The ground-state spin of spins 5/2 on a polyhedron of 8 triangles and 2 pentagons

All 9 sites have spin s = 5/2. H = Σ J Sᵢ·Sⱼ over 17 bonds:
J = 3 on 2–4, 3–4, 3–8, 4–5, 5–6, 5–7, 7–8, 7–9
J = 2 on 1–2, 1–6, 1–9, 2–3, 2–6, 4–6, 6–7, 6–9, 8–9
Without diagonalizing, which total spin from 1/2 to 45/2 has the least energy E(S)? M is the total Sᶻ.

Bounds are rounded outwards (lower ones down, upper ones up). Differences and the percentage come from the printed bounds.

Lieb–Mattis fails on the loop 1–2–6–1, with its 3 antiferromagnetic bonds. A best collinear state turns 2, 3, 5, 9 down and frustrates 1–6, 2–3, 4–6, 6–7, 7–8, for an energy −262.5 + 2×68.75 = −125 and |M| = 5/2.

S(A) sums the spins on the sites A, and a ⊗ b → c gives the sizes of two spins and of their sum. In a coupled state Sᵢ acts as gᵢS(A) (projection theorem), with g = 1 at first. Joining A to B adds the energy K times the product S(A)·S(B), where K = Σ J gᵢgⱼ over the bonds between them:
  Align S(1,7) to 5: g = 1/2.
  Align S(2,5) to 5: g = 1/2.
  S(2,5) with S₄, 5 ⊗ 5/2 → 5/2: product (8.75 − 30 − 8.75)/2 = −15, K = 2×3×(1/2) = 3, energy −45; g scales by (30 − 15)/8.75 = 12/7 and −5/7.
  S(2,4,5) with S₉, 5/2 ⊗ 5/2 → 5: product (30 − 8.75 − 8.75)/2 = 6.25, K = 0, energy 0; g scales by 1/2 and 1/2.
  S(1,7) with S(2,4,5,9), 5 ⊗ 5 → 4: product (20 − 30 − 30)/2 = −20, K = 2×(3/7)×(1/2) + 2×(1/2)×(1/2) + 3×(3/7)×(1/2) + 3×(1/2)×(1/2) = 65/28, energy −325/7; g scales by 1/2 and 1/2.
  S(1,2,4,5,7,9) with S₆, 4 ⊗ 5/2 → 3/2: product (3.75 − 20 − 8.75)/2 = −12.5, K = 3×2×(1/4) + 2×(3/14) + 2×(−5/28) + 3×(3/14) = 31/14, energy −775/28; g scales by (20 − 12.5)/3.75 = 2 and −1.
  S(1,2,4,5,6,7,9) with S₃, 3/2 ⊗ 5/2 → 4: product (20 − 3.75 − 8.75)/2 = 3.75, K = 2×(3/7) + 3×(−5/14) = −3/14, energy −45/56; g scales by (3.75 + 3.75)/20 = 3/8 and 5/8.
  S(1…7,9) with S₈, 4 ⊗ 5/2 → 3/2: product (3.75 − 20 − 8.75)/2 = −12.5, K = 3×(5/8) + 3×(3/16) + 2×(3/16) = 2.8125, energy −1125/32.
So min E ≤ −45 − 325/7 − 775/28 − 45/56 − 1125/32 < −155.06, with S = 3/2. A matrix-product state certifies E(1/2) ≤ −167.21. Any sector with a lower bound above that is out.

Split H − 15M into solvable pieces, whose minima add up to a lower bound. M′ is a piece's own M:
  S₁·S₂ − 4M′ is least at 5/2 ⊗ 5/2 → 3: −2.75 − 4×3 = −14.75; likewise S₁·S₉
  0.4 S₃·S₄ − 0.8M′ is least at 5/2 ⊗ 5/2 → 1: 0.4×(−7.75) − 0.8×1 = −3.9; likewise S₇·S₈
  3 S₃·S₈ − 6.4M′ is least at 5/2 ⊗ 5/2 → 2: 3×(−5.75) − 6.4×2 = −30.05
  S₄·S₅ − 2.6M′ is least at 5/2 ⊗ 5/2 → 2: −5.75 − 2.6×2 = −10.95; likewise S₅·S₇
  0.2 S₅·S₆ − 0.4M′ is least at 5/2 ⊗ 5/2 → 1: 0.2×(−7.75) − 0.4×1 = −1.95
  0.6 S₄·S(3,5) − 2.1M′ is least at 5/2 ⊗ 5 → 5/2: 0.6×(−15) − 2.1×(5/2) = −14.25; likewise S₇·S(5,8)
  0.5 S(1,2,6)² − 3.5M′ is least at spin 5/2: 0.5×8.75 − 3.5×(5/2) = −4.375; likewise S(1,6,9)²
  S(2,3,4)² − 5.7M′ is least at spin 5/2: 8.75 − 5.7×(5/2) = −5.5; likewise S(7,8,9)²
  0.4 S(2,4,6)² − 1.2M′ is least at spin 1/2: 0.4×0.75 − 1.2×(1/2) = −0.3; likewise S(6,7,9)²
  0.6 S(4,5,6)² − 2M′ is least at spin 3/2: 0.6×3.75 − 2×(3/2) = −0.75; likewise S(5,6,7)²
  0.2 S(2,5)·S(4,6) − 0.6M′ is least at 5 ⊗ 5 → 2: 0.2×(−27) − 0.6×2 = −6.6; likewise S(5,9)·S(6,7)
Bonds in several pieces get their full J: 2×1 = 2 on 1–2, 1–6; 2 + 0.8 + 0.2 = 3 on 2–4; 1 + 0.8 + 0.2 = 2 on 2–6; 2 + 0.6 + 0.4 = 3 on 3–4; 1.2 + 1 + 0.6 + 0.2 = 3 on 4–5; 1.2 + 0.8 = 2 on 4–6; 2×1.2 + 3×0.2 = 3 on 5–6 (and bonds equivalent by symmetry). The pieces' fields total 2×4 + 2×3.5 = 15 on 1; 5.7 + 4 + 3.5 + 1.2 + 0.6 = 15 on 2, 9; 6.4 + 5.7 + 2.1 + 0.8 = 15 on 3, 8; 5.7 + 2.6 + 2.1 + 2 + 1.2 + 0.8 + 0.6 = 15 on 4, 7; 2×2.6 + 2×2.1 + 2×2 + 2×0.6 + 0.4 = 15 on 5; 2×3.5 + 2×2 + 2×1.2 + 2×0.6 + 0.4 = 15 on 6. Subtract the squares' s(s+1) terms, 131.25. The sum is −2×14.75 − 2×3.9 − 30.05 − 2×10.95 − 1.95 − 2×14.25 − 2×4.375 − 2×5.5 − 2×0.3 − 2×0.75 − 2×6.6 − 131.25 = −286, so at M = S, E(S) ≥ −286 + 15S. That reaches −167.21 at S ≈ 7.92, and excludes S ≥ 17/2.

A moment bound minimizes ⟨H⟩ requiring only ⟨O†O⟩ ≥ 0 for spin polynomials O of a given degree (at degree 3, scalars and vectors on connected sites), and that S² acts as S(S+1) in the moments used. Optimality adds two facts about a sector's lowest state: ⟨[H, Sᵢ·Sⱼ×Sₖ]⟩ = 0, and ⟨[O, [H, O]]⟩ ≥ 0 for O = Σ c Sᵢ·Sⱼ. Certified bounds on E(S) (costs are for S = 1/2), with a dash where one wasn't run:
S | multiplets | degree 1 (21 moments, <0.1 s) ≥ | degree 2 (372, 0.2 s) ≥ | + optimality (372, 0.2 s) ≥ | + degree 3 (2696, 8 s) ≥ | trial ≤
1/2 | 26,775 | −195.95 | −169.33 | −169.03 | −167.62 | −167.21
3/2 | 50,904 | −194.40 | −167.76 | −167.39 | −166.01 | −165.53
5/2 | 70,146 | −191.33 | −164.54 | – | – | –
7/2 | 83,000 | −186.77 | −159.74 | – | – | –
9/2 | 88,900 | −180.69 | −153.36 | – | – | –
11/2 | 88,200 | −173.06 | −145.37 | – | – | –
13/2 | 82,005 | −163.87 | – | – | – | –
15/2 | 71,904 | −153.08 | – | – | – | –
The spins not listed are already excluded.

Degree 1 removes S = 13/2 and 15/2; degree 2 removes S = 5/2 to 11/2; optimality removes none; degree 3 removes S = 3/2. E(1/2) is enclosed to 0.41 (0.25% of 167.21). So the ground state has S = 1/2, and not the collinear 5/2. The lowest level of another spin lies between −166.01 + 167.21 = 1.2 and −165.53 + 167.62 = 2.09 higher.

Uncertified, symmetrized ⟨Sᵢ·Sⱼ⟩ at S = 1/2 in the last relaxation (trial state in brackets), for one bond of each symmetry class: −6.21 (−6.23) on 1–2, 0.68 (0.61) on 1–6, −0.12 (−0.14) on 2–3, −5.88 (−5.96) on 2–4, −4.53 (−4.42) on 2–6, −4.16 (−3.98) on 3–4, −7.65 (−7.76) on 3–8, −5.74 (−5.80) on 4–5, 2.23 (2.31) on 4–6, −5.60 (−5.60) on 5–6.